Concavity in a coupling for the spin-1 XXZ model on two triangles that share a side

The bonds ⟨ij⟩ are 1–2, 1–3, 2–3, 2–4, 3–4. H = Σ J [Δ SᵢᶻSⱼᶻ − SᵢˣSⱼˣ − SᵢʸSⱼʸ], in the sector whose total Sᶻ is N below its maximum. Bound the lowest eigenvalue E(Δ) over the whole range given, and at its midpoint the ground-state mean O of dH/dΔ, which is Σ J SᵢᶻSⱼᶻ.
  (a) N = 3; J = 2; −1/2 ≤ Δ ≤ 3/2
  (b) N = 3; J = 2; −1 ≤ Δ ≤ 1
  (c) N = 3; J = 2; 0 ≤ Δ ≤ 2

Bounds are rounded outwards (lower ones down, upper ones up). Percentages come from the rounded numbers as printed.

(a) Label each site by its number m of steps down from Sᶻ = 1, and write each coefficient as ψ times the root of the product of the binomial coefficients C(2, m). No off-diagonal element is positive, so by Perron–Frobenius some ground state is nonnegative and has every symmetry. Up to the site permutations (1 4) and (2 3), the amplitudes (with their weights) are ψ₁ on 2100 (8), ψ₂ on 2001 (4), ψ₃ on 1200 (8), ψ₄ on 1110 (16), ψ₅ on 1101 (16), ψ₆ on 0210 (4). The weight w counts the configurations that share an amplitude, times that product. H is symmetric for the squared norm Σ wψ², and ⟨H⟩ = Σ wψ(Hψ)/Σ wψ². On the amplitudes, H acts as
  (Hψ)₁ = −2ψ₁ − 2ψ₂ − 2ψ₃ − 4ψ₄
  (Hψ)₂ = −4ψ₁ − 2Δψ₂ − 8ψ₅
  (Hψ)₃ = −2ψ₁ − 2Δψ₃ − 4ψ₄ − 4ψ₅ − 2ψ₆
  (Hψ)₄ = −2ψ₁ − 2ψ₃ − 4ψ₅ − 2ψ₆
  (Hψ)₅ = −2ψ₂ − 2ψ₃ − 4ψ₄ − 2ψ₅
  (Hψ)₆ = −4ψ₃ − 8ψ₄ + (−2 − 4Δ)ψ₆

For any positive ψ, the lowest level is a weighted average of the entry-by-entry ratios Hψ/ψ, as the overlap of ψ with that nonnegative ground state shows. So the least ratio is a lower bound (Barta). Barta's bound at the two ends:
  at Δ = −1/2, ψ = (39, 41, 43, 40, 39, 48) gives Hψ = (−406, −427, −447, −416, −406, −492) and E ≥ −427/41 ≥ −10.42
  at Δ = 3/2, ψ = (15, 18, 27, 19, 15, 52) gives Hψ = (−196, −234, −351, −248, −196, −676) and E ≥ −196/15 ≥ −13.07
A minimum of linear functions is concave, so in between E lies above the chord through these bounds: E ≥ −11.0825 − 1.325Δ.

The trial state (8, 9, 11, 9, 8, 15) gives
  E ≤ [−5888 − 3456 − 10032 − 14400 − 11776 − 8760 + (−648 − 1936 − 3600)Δ]/(512 + 324 + 968 + 1296 + 1024 + 900) = (−54312 − 6184Δ)/5024,
so −11.745 ≤ E(1/2) ≤ −11.42. The midpoint's ground state is a trial state at both ends, so E(midpoint ± s) ≤ E(midpoint) ± sO. Thus (−13.07 + 11.42) ≤ O ≤ (−11.42 + 10.42), or −1.650 ≤ O ≤ −1.000. Numerically (uncertified) E(1/2) ≈ −11.430 and O ≈ −1.269, so the range is 51% of |O|.

(b) Now
  (Hψ)₁ = −2ψ₁ − 2ψ₂ − 2ψ₃ − 4ψ₄
  (Hψ)₂ = −4ψ₁ − 2Δψ₂ − 8ψ₅
  (Hψ)₃ = −2ψ₁ − 2Δψ₃ − 4ψ₄ − 4ψ₅ − 2ψ₆
  (Hψ)₄ = −2ψ₁ − 2ψ₃ − 4ψ₅ − 2ψ₆
  (Hψ)₅ = −2ψ₂ − 2ψ₃ − 4ψ₄ − 2ψ₅
  (Hψ)₆ = −4ψ₃ − 8ψ₄ + (−2 − 4Δ)ψ₆

Barta's bound at the two ends:
  at Δ = −1, ψ = (1, 1, 1, 1, 1, 1) gives Hψ = (−10, −10, −10, −10, −10, −10) and E ≥ −10
  at Δ = 1, ψ = (24, 29, 37, 28, 24, 60) gives Hψ = (−292, −346, −450, −338, −292, −732) and E ≥ −61/5 = −12.2
The chord gives E ≥ −11.1 − 1.1Δ.

The trial state (9, 10, 11, 10, 9, 14) gives
  E ≤ [−7200 − 4320 − 10736 − 16640 − 14400 − 8512 + (−800 − 1936 − 3136)Δ]/(648 + 400 + 968 + 1600 + 1296 + 784) = (−61808 − 5872Δ)/5696,
so −11.100 ≤ E(0) ≤ −10.85. The ends then give (−12.2 + 10.85) ≤ O ≤ (−10.85 + 10), or −1.350 ≤ O ≤ −0.850. Numerically E(0) ≈ −10.858 and O ≈ −1.030, so the range is 49% of |O|.

(c) Now
  (Hψ)₁ = −2ψ₁ − 2ψ₂ − 2ψ₃ − 4ψ₄
  (Hψ)₂ = −4ψ₁ − 2Δψ₂ − 8ψ₅
  (Hψ)₃ = −2ψ₁ − 2Δψ₃ − 4ψ₄ − 4ψ₅ − 2ψ₆
  (Hψ)₄ = −2ψ₁ − 2ψ₃ − 4ψ₅ − 2ψ₆
  (Hψ)₅ = −2ψ₂ − 2ψ₃ − 4ψ₄ − 2ψ₅
  (Hψ)₆ = −4ψ₃ − 8ψ₄ + (−2 − 4Δ)ψ₆

Barta's bound at the two ends:
  at Δ = 0, ψ = (18, 20, 22, 19, 18, 27) gives Hψ = (−196, −216, −238, −206, −196, −294) and E ≥ −98/9 ≥ −10.89
  at Δ = 2, ψ = (9, 11, 18, 12, 9, 40) gives Hψ = (−124, −152, −254, −170, −124, −568) and E ≥ −71/5 = −14.2
The chord gives E ≥ −10.89 − 1.655Δ.

The trial state (5, 6, 8, 6, 5, 13) gives
  E ≤ [−2480 − 1440 − 5120 − 6912 − 4960 − 5512 + (−288 − 1024 − 2704)Δ]/(200 + 144 + 512 + 576 + 400 + 676) = (−26424 − 4016Δ)/2508,
so −12.545 ≤ E(1) ≤ −12.13. The ends then give (−14.2 + 12.13) ≤ O ≤ (−12.13 + 10.89), or −2.070 ≤ O ≤ −1.240. Numerically E(1) ≈ −12.139 and O ≈ −1.582, so the range is 52% of |O|.